Temple's inequality by Wick ordering in two dimensions

(a) A particle in two dimensions has H = −∇² + V with V = x⁴ + x²y²/10 + y⁴/10 − x²y + 4x² + y² (ħ²/2m = 1). E₀ is its lowest energy. Enclose E₀ from the mean and variance of H in a Gaussian.
(b) As in (a), with V = x⁴ + x²y²/5 + y⁴/10 − x²y + 4x² + y².
(c) As in (a), with V = x⁴ + x²y²/2 + y⁴/10 − x²y + 4x² + y².

Bounds are rounded outwards (lower ones down, upper ones up), and energy variances are rounded up. Gaps and percentages come from the rounded numbers as printed.

(a) The ground state is unchanged by every reversal of coordinates that keeps V; let E₁ be the next such level. With V₀ = 4x² + y²,
  V − V₀ = (x² − y²/5 − 1/4)² + (3/50)(y² − 5/6)² + (1/2)(xy − x)² − 5/48
V₀'s first such excited state is the one that grows as y times its Gaussian, at 2 + 1 + 2 = 5, so E₁ ≥ 5 − 5/48 > 24/5 = ρ. If E₁ ≥ ρ, then (H − E₀)(H − ρ) ≥ 0, so a state of mean energy η < ρ and variance σ² gives Temple's bounds η − σ²/(ρ − η) ≤ E₀ ≤ η.

If a Gaussian φ² gives x the variance α, the Wick powers :x²: = x² − α, :x³: = x³ − 3αx and :x⁴: = x⁴ − 6αx² + 3α² are orthogonal, with ⟨(:xⁿ:)²⟩ = n!αⁿ. Mixed powers are their products. In them, the constant term of Hφ/φ is η and the rest gives σ².

Take φ = e^(−x² − y²/2), with variances (1/4, 1/2). Then
  Hφ/φ = x⁴ + x²y²/10 + y⁴/10 − x²y + 3
    = :x⁴: + (1/10):x²y²: + (1/10):y⁴: − :x²y: + (31/20):x²: + (13/40):y²: − (1/4):y: + 131/40
  σ² = (3/32) + (1/10)²(1/16) + (1/10)²(3/2) + (1/16) + (31/20)²(1/8) + (13/40)²(1/2) + (1/4)²(1/2) ≤ 0.557
with 54% of that from :x²:. So η = 131/40 and E₀ ≥ 131/40 − 0.557/(24/5 − 131/40) = 35499/12200 > 2.909.

Take φ = e^(−7x²/6 − 7y²/12), with variances (3/14, 3/7). Then
  Hφ/φ = x⁴ + x²y²/10 + y⁴/10 − x²y − 13x²/9 − 13y²/36 + 7/2
    = :x⁴: + (1/10):x²y²: + (1/10):y⁴: − :x²y: − (73/630):x²: − (26/315):y²: − (3/14):y: + 3173/980
  σ² = (243/4802) + (1/10)²(81/2401) + (1/10)²(1944/2401) + (27/686) + (73/630)²(9/98) + (26/315)²(18/49) + (3/14)²(3/7) ≤ 0.122
with 41% of that from :x⁴:. So η = 3173/980 and E₀ ≥ 3173/980 − 0.122/(24/5 − 3173/980) > 3.159.

So 3.159 ≤ E₀ ≤ 3.238, a gap of 2.5% of the zero-point energy. Numerically (uncertified) E₀ ≈ 3.2212. On the same scale the lower bounds 2.909 and 3.159 miss it by 9.7% and 1.9%, and the upper bounds 3.275 and 3.238 by 1.7% and 0.52%.

(b) With V₀ = 4x² + y²,
  V − V₀ = (x² − 3y²/20 − 1/4)² + (31/400)(y² − 15/31)² + (1/2)(xy − x)² − 5/62
V₀'s first such excited state is the one that grows as y times its Gaussian, at 2 + 1 + 2 = 5, so E₁ ≥ 5 − 5/62 > 49/10 = ρ.

Take φ = e^(−x² − y²/2), with variances (1/4, 1/2). Then
  Hφ/φ = x⁴ + x²y²/5 + y⁴/10 − x²y + 3
    = :x⁴: + (1/5):x²y²: + (1/10):y⁴: − :x²y: + (8/5):x²: + (7/20):y²: − (1/4):y: + 263/80
  σ² = (3/32) + (1/5)²(1/16) + (1/10)²(3/2) + (1/16) + (8/5)²(1/8) + (7/20)²(1/2) + (1/4)²(1/2) ≤ 0.587
with 55% of that from :x²:. So η = 263/80 and E₀ ≥ 263/80 − 0.587/(49/10 − 263/80) > 2.923.

Take φ = e^(−7x²/6 − 7y²/12), with variances (3/14, 3/7). Then
  Hφ/φ = x⁴ + x²y²/5 + y⁴/10 − x²y − 13x²/9 − 13y²/36 + 7/2
    = :x⁴: + (1/5):x²y²: + (1/10):y⁴: − :x²y: − (23/315):x²: − (11/180):y²: − (3/14):y: + 1591/490
  σ² = (243/4802) + (1/5)²(81/2401) + (1/10)²(1944/2401) + (27/686) + (23/315)²(9/98) + (11/180)²(18/49) + (3/14)²(3/7) ≤ 0.121
with 42% of that from :x⁴:. So η = 1591/490 and E₀ ≥ 1591/490 − 0.121/(49/10 − 1591/490) > 3.173.

So 3.173 ≤ E₀ ≤ 3.247, a gap of 2.3% of the zero-point energy. Numerically (uncertified) E₀ ≈ 3.2311. On the same scale the lower bounds 2.923 and 3.173 miss it by 9.5% and 1.8%, and the upper bounds 3.288 and 3.247 by 1.8% and 0.49%.

(c) With V₀ = 4x² + y²,
  V − V₀ = (x² − 1/4)² + y⁴/10 + (1/2)(xy − x)² − 1/16
V₀'s first such excited state is the one that grows as y times its Gaussian, at 2 + 1 + 2 = 5, so E₁ ≥ 5 − 1/16 > 49/10 = ρ.

Take φ = e^(−x² − y²/2), with variances (1/4, 1/2). Then
  Hφ/φ = x⁴ + x²y²/2 + y⁴/10 − x²y + 3
    = :x⁴: + (1/2):x²y²: + (1/10):y⁴: − :x²y: + (7/4):x²: + (17/40):y²: − (1/4):y: + 133/40
  σ² = (3/32) + (1/2)²(1/16) + (1/10)²(3/2) + (1/16) + (7/4)²(1/8) + (17/40)²(1/2) + (1/4)²(1/2) ≤ 0.692
with 55% of that from :x²:. So η = 133/40 and E₀ ≥ 133/40 − 0.692/(49/10 − 133/40) = 36359/12600 > 2.885.

Take φ = e^(−7x²/6 − 7y²/12), with variances (3/14, 3/7). Then
  Hφ/φ = x⁴ + x²y²/2 + y⁴/10 − x²y − 13x²/9 − 13y²/36 + 7/2
    = :x⁴: + (1/2):x²y²: + (1/10):y⁴: − :x²y: + (1/18):x²: + (1/315):y²: − (3/14):y: + 3209/980
  σ² = (243/4802) + (1/2)²(81/2401) + (1/10)²(1944/2401) + (27/686) + (1/18)²(9/98) + (1/315)²(18/49) + (3/14)²(3/7) ≤ 0.127
with 40% of that from :x⁴:. So η = 3209/980 and E₀ ≥ 3209/980 − 0.127/(49/10 − 3209/980) > 3.196.

So 3.196 ≤ E₀ ≤ 3.275, a gap of 2.4% of the zero-point energy. Numerically (uncertified) E₀ ≈ 3.2598. On the same scale the lower bounds 2.885 and 3.196 miss it by 11% and 2.0%, and the upper bounds 3.325 and 3.275 by 2.0% and 0.47%.